Proving Temple's hypothesis for ¹Σg⁺, ³Σu⁺ and ¹Σu⁺ in He₂H₂⁴⁺ (line with spacings R, 2R and R, R = 1.5 bohr)

Two electrons move in the continuum around fixed nuclei: He(1), H(1), H(2) and He(2) lie on a line in that order, with spacings R, 2R and R, where R = 1.5. In atomic units Ĥ = h₁ + h₂ + 1/r₁₂, with h = −∇²/2 − 2/r_He(1) − 1/r_H(1) − 1/r_H(2) − 2/r_He(2). Energies omit the nuclear repulsion, 2·2/1.5 + 1/3 + 2·2/4.5 + 4/6 ≈ 4.556. The point group is D∞h, of whose rotations about the z axis only multiples of 45° are used to sort the states. In each of the sectors ¹Σg⁺ (totally symmetric), ³Σu⁺ (transforming like z) and ¹Σu⁺, the levels are E₀ ≤ E₁ ≤ …, with each multiplet counted once. How much repulsion must a bound on E₁ keep for Temple's inequality to bound E₀?

Bounds are rounded outwards (lower ones and ρ down, upper ones up). Gaps and widths come from the printed numbers, and the gaps are rounded up.

For a normalized ψ of K symmetrized correlated Gaussians, λ = ⟨Ĥ⟩ is an upper bound and r = (Ĥ − λ)ψ is the residual. If λ < ρ ≤ E₁, then (Ĥ − E₀)(Ĥ − ρ) ≥ 0, which gives Temple's E₀ ≥ λ − ‖r‖²/(ρ − λ). Even with half its kinetic energy, h is certified to stay above −6.9. So with T the electrons' kinetic energy and any s > 0, Ĥ + c ≥ (T + s)/2 for c = 13.8 + s/2. Dividing the product by Ĥ + c discounts the residual's short wavelengths, and gives the weighted bound E₀ ≥ λ − μ(ρ + c)/(ρ − λ) for a certified μ ≥ 2⟨r|(T + s)⁻¹|r⟩. Both norms are rounded up far enough to cover the rounding of λ.

The states of h below −0.89 are counted by the eigenvalues above 1 of its Birman–Schwinger kernel. Expanding that in 2024 Sturmians, with a bound on the rest, shows that eigenvalue number 24 is at most 0.978, so there are only 23: 5×σg + 4×σu + 3×πu + 2×πg + δg + δu. Gaussian orbitals |i⟩ approximate those, and πg + 3×σg + 2×σu + 2×πu more, marked °, allow for correlation. Bounds on their residuals prove h ≥ Σ eᵢ|i⟩⟨i| − 0.89(1 − P), where P projects on all 34. These are the main ones used below, with their radius about the centre of charge, their mean inverse distance from each kind of centre (which shows where they sit) and their e:

orbital | √⟨r²⟩ | ⟨1/r_He(1)⟩ | ⟨1/r_H(1)⟩ | e
1σg | 2.94 | 1.04 | 0.51 | −3.2738
1σu | 2.95 | 1.05 | 0.51 | −3.2712
2σg | 2.00 | 0.48 | 0.73 | −2.2346
2σu | 2.27 | 0.54 | 0.79 | −2.0399
3σg | 3.6 | 0.35 | 0.41 | −1.3965
3σu | 4.2 | 0.37 | 0.30 | −1.3096
4σg | 3.0 | 0.41 | 0.45 | −1.1943
5σg | 4.3 | 0.34 | 0.32 | −1.1170
5σu° | 4.2 | 0.72 | 0.35 | −0.6321
6σu° | 3.0 | 0.72 | 0.58 | −0.4510
8σg° | 3.8 | 0.62 | 0.54 | −0.4132

Without repulsion a configuration has its bare energy, the sum of its e. A state with an electron outside P is only known to lie above −3.2738 − 0.89 = −4.1638, a ceiling on every bound from these orbitals. Bazley's projection restores part of the repulsion: by Cauchy–Schwarz, 1/r₁₂ is at least the operator that is (Q r₁₂ Q)⁻¹ on a set Q of configurations and 0 elsewhere, so that replacement lowers every level. A bound is set either by an eigenvalue of the matrix inside Q or by something left outside. Q starts from the lowest two configurations. Each later step adds the lowest one outside if that holds the bound down, and otherwise the one that gains most at that step. The first few give a certificate: with their bare energies D on a diagonal and a rounded matrix M ≥ Q r₁₂ Q, completing squares in D + M⁻¹ − x leaves as many negative ones as there are eigenvalues below x. That is done with the exact M⁻¹ and shown rounded, without terms under 0.0005, and rounding M and x can leave it a little below the table's row for the same configurations. The conclusions use each table's last row, and not these short certificates. Each table also shows how far below λ the two bounds on E₀ fall with that ρ, rounded up.

¹Σg⁺ has 8·9/2 (σg⊗σg) + 6·7/2 (σu⊗σu) + 5·6/2 (πu⊗πu) + 3·4/2 (πg⊗πg) + 1·2/2 (δg⊗δg) + 1·2/2 (δu⊗δu) = 80 configurations. With K = 256 (48 s), λ = −6.36395546, ‖r‖² = 0.0593, s = 5, c = 16.3 and μ = 2.12×10⁻⁷.

added to Q | its bare energy | ρ set by | ρ | ρ − λ | Temple gap | weighted gap
nothing |  | (1σu)² | −6.543 | −0.17904454 | no bound | no bound
(1σg)² | −3.2738 − 3.2738 = −6.5476 | Q's matrix | −6.255 | 0.10895546 | 0.545 | 0.00001955
(1σu)² | −3.2712 − 3.2712 = −6.5424 | Q's matrix | −5.666 | 0.69795546 | 0.0850 | 0.00000324
1σu 3σu | −3.2712 − 1.3096 = −4.5808 | Q's matrix | −5.660 | 0.70395546 | 0.0843 | 0.00000321
1σg 3σg | −3.2738 − 1.3965 = −4.6703 | Q's matrix | −5.652 | 0.71195546 | 0.0833 | 0.00000318
1σu 5σu° | −3.2712 − 0.6321 = −3.9033 | Q's matrix | −5.646 | 0.71795546 | 0.0826 | 0.00000315
1σg 8σg° | −3.2738 − 0.4132 = −3.6870 | Q's matrix | −5.638 | 0.72595546 | 0.0817 | 0.00000312
all 80 |  | Q's matrix | −5.571 | 0.79295546 | 0.0748 | 0.00000287

In this order it takes one configuration to lift ρ above λ. For the first three, with x = −5.674:

rows of M | rows of M⁻¹, to four decimals | diagonal of D + M⁻¹ − x
3.42  −2.27  −0.03 | 0.5239  0.3485  0.0235 | −0.3497
−2.27  3.43  −0.26 | 0.3485  0.5247  0.0324 | −0.3437
−0.03  −0.26  4.53 | 0.0235  0.0324  0.2228 | 1.3160

The quadratic form is about 1.316(v₃ + 0.018v₁ + 0.025v₂)² − 0.350(v₁ − 0.994v₂)² + 0.0013v₂². Outside Q nothing is below 1σg 2σg at −5.5084, so E₁ ≥ −5.674, against the table's −5.660.

³Σu⁺ has 8·6 (σg⊗σu) + 5·3 (πu⊗πg) + 1·1 (δg⊗δu) = 64 configurations. With K = 128 (11 s), λ = −6.3639464, ‖r‖² = 0.0835, s = 5, c = 16.3 and μ = 1.27×10⁻⁶.

added to Q | its bare energy | ρ set by | ρ | ρ − λ | Temple gap | weighted gap
nothing |  | 1σu 2σg | −5.506 | 0.8579464 | 0.0974 | 0.0000160
1σg 1σu | −3.2738 − 3.2712 = −6.5450 | 1σu 2σg | −5.506 | 0.8579464 | 0.0974 | 0.0000160
1σu 2σg | −3.2712 − 2.2346 = −5.5058 | 1σg 2σu | −5.314 | 1.0499464 | 0.0796 | 0.0000133
1σg 2σu | −3.2738 − 2.0399 = −5.3137 | Q's matrix | −5.217 | 1.1469464 | 0.0729 | 0.0000123
2σg 2σu | −2.2346 − 2.0399 = −4.2745 | Q's matrix | −5.212 | 1.1519464 | 0.0725 | 0.0000123
1σu 4σg | −3.2712 − 1.1943 = −4.4655 | Q's matrix | −5.211 | 1.1529464 | 0.0725 | 0.0000123
2σg 3σu | −2.2346 − 1.3096 = −3.5442 | Q's matrix | −5.210 | 1.1539464 | 0.0724 | 0.0000123
all 64 |  | Q's matrix | −5.207 | 1.1569464 | 0.0722 | 0.0000122

Dropping the repulsion already gives ρ > λ. For the first three, with x = −5.218:

rows of M | rows of M⁻¹, to four decimals | diagonal of D + M⁻¹ − x
5.70  −0.49  0.48 | 0.1787  0.0195  −0.0183 | −1.1483
−0.49  3.31  −1.25 | 0.0195  0.3538  0.1292 | 0.0660
0.48  −1.25  3.35 | −0.0183  0.1292  0.3493 | 0.2536

The quadratic form is about −1.148(v₁ − 0.017v₂ + 0.016v₃)² + 0.254(v₃ + 0.508v₂)² + 0.0009v₂². Outside Q nothing is below 1σu 3σg at −4.6677, so E₁ ≥ −5.218, against the table's −5.217.

¹Σu⁺ has 8·6 (σg⊗σu) + 5·3 (πu⊗πg) + 1·1 (δg⊗δu) = 64 configurations. With K = 256 (45 s), λ = −5.5036870, ‖r‖² = 0.0689, s = 5, c = 16.3 and μ = 1.91×10⁻⁶.

added to Q | its bare energy | ρ set by | ρ | ρ − λ | Temple gap | weighted gap
nothing |  | 1σu 2σg | −5.506 | −0.0023130 | no bound | no bound
1σg 1σu | −3.2738 − 3.2712 = −6.5450 | 1σu 2σg | −5.506 | −0.0023130 | no bound | no bound
1σu 2σg | −3.2712 − 2.2346 = −5.5058 | 1σg 2σu | −5.314 | 0.1896870 | 0.364 | 0.0001107
1σg 2σu | −3.2738 − 2.0399 = −5.3137 | Q's matrix | −5.208 | 0.2956870 | 0.234 | 0.0000717
1σg 6σu° | −3.2738 − 0.4510 = −3.7248 | Q's matrix | −5.207 | 0.2966870 | 0.233 | 0.0000715
1σu 5σg | −3.2712 − 1.1170 = −4.3882 | Q's matrix | −5.207 | 0.2966870 | 0.233 | 0.0000715
1σu 4σg | −3.2712 − 1.1943 = −4.4655 | Q's matrix | −5.206 | 0.2976870 | 0.232 | 0.0000712
all 64 |  | Q's matrix | −5.202 | 0.3016870 | 0.229 | 0.0000703

In this order it takes two configurations to lift ρ above λ. For the first three, with x = −5.209:

rows of M | rows of M⁻¹, to four decimals | diagonal of D + M⁻¹ − x
1.138  −0.220  −0.152 | 0.9109  0.1043  0.0899 | −0.4251
−0.220  3.133  −1.405 | 0.1043  0.4103  0.1869 | 0.1135
−0.152  −1.405  3.170 | 0.0899  0.1869  0.4026 | 0.2979

The quadratic form is about −0.425(v₁ − 0.245v₂ − 0.211v₃)² + 0.317(v₃ + 0.659v₂)² + 0.0014v₂². Outside Q nothing is below 1σu 3σg at −4.6677, so E₁ ≥ −5.209, against the table's −5.208.

Below, E₀ is enclosed by λ and the smallest gap. Separate Ritz calculations bound E₁ from above. The width of E₀'s enclosure is given relative to the ionization energy (the ion's ground energy, from a separate trial function, less this level's upper bound: −3.273 + 6.363 = 3.090 for ¹Σg⁺, −3.273 + 6.363 = 3.090 for ³Σu⁺, −3.273 + 5.503 = 2.230 for ¹Σu⁺).

sector | leading configurations of E₀ → E₁ (uncertified) | E₀ | width | E₁ | E₁ − E₀
¹Σg⁺ | (1σg)² (50%) → (1σu)² (44%) | [−6.36395833, −6.36395546] | 0.000093% | [−5.571, −5.503] | [0.792, 0.861]
³Σu⁺ | 1σg 1σu (over 99%) → 1σu 2σg (78%) | [−6.3639586, −6.3639464] | 0.00039% | [−5.207, −5.204] | [1.156, 1.160]
¹Σu⁺ | 1σg 1σu (89%) → 1σu 2σg (62%) | [−5.5037573, −5.5036870] | 0.0032% | [−5.202, −5.194] | [0.301, 0.310]

The second Ritz value of ψ's Gaussians, −5.496 in ¹Σg⁺ and −5.200 in ³Σu⁺, is above E₁ and would be a false ρ. The lowest triplet is ³Σu⁺, as the same methods give ³Σg⁺ ≥ −5.2154, ³Πu ≥ −4.6541, ³Πg ≥ −4.6510 and at least −4.1638 in every other sector.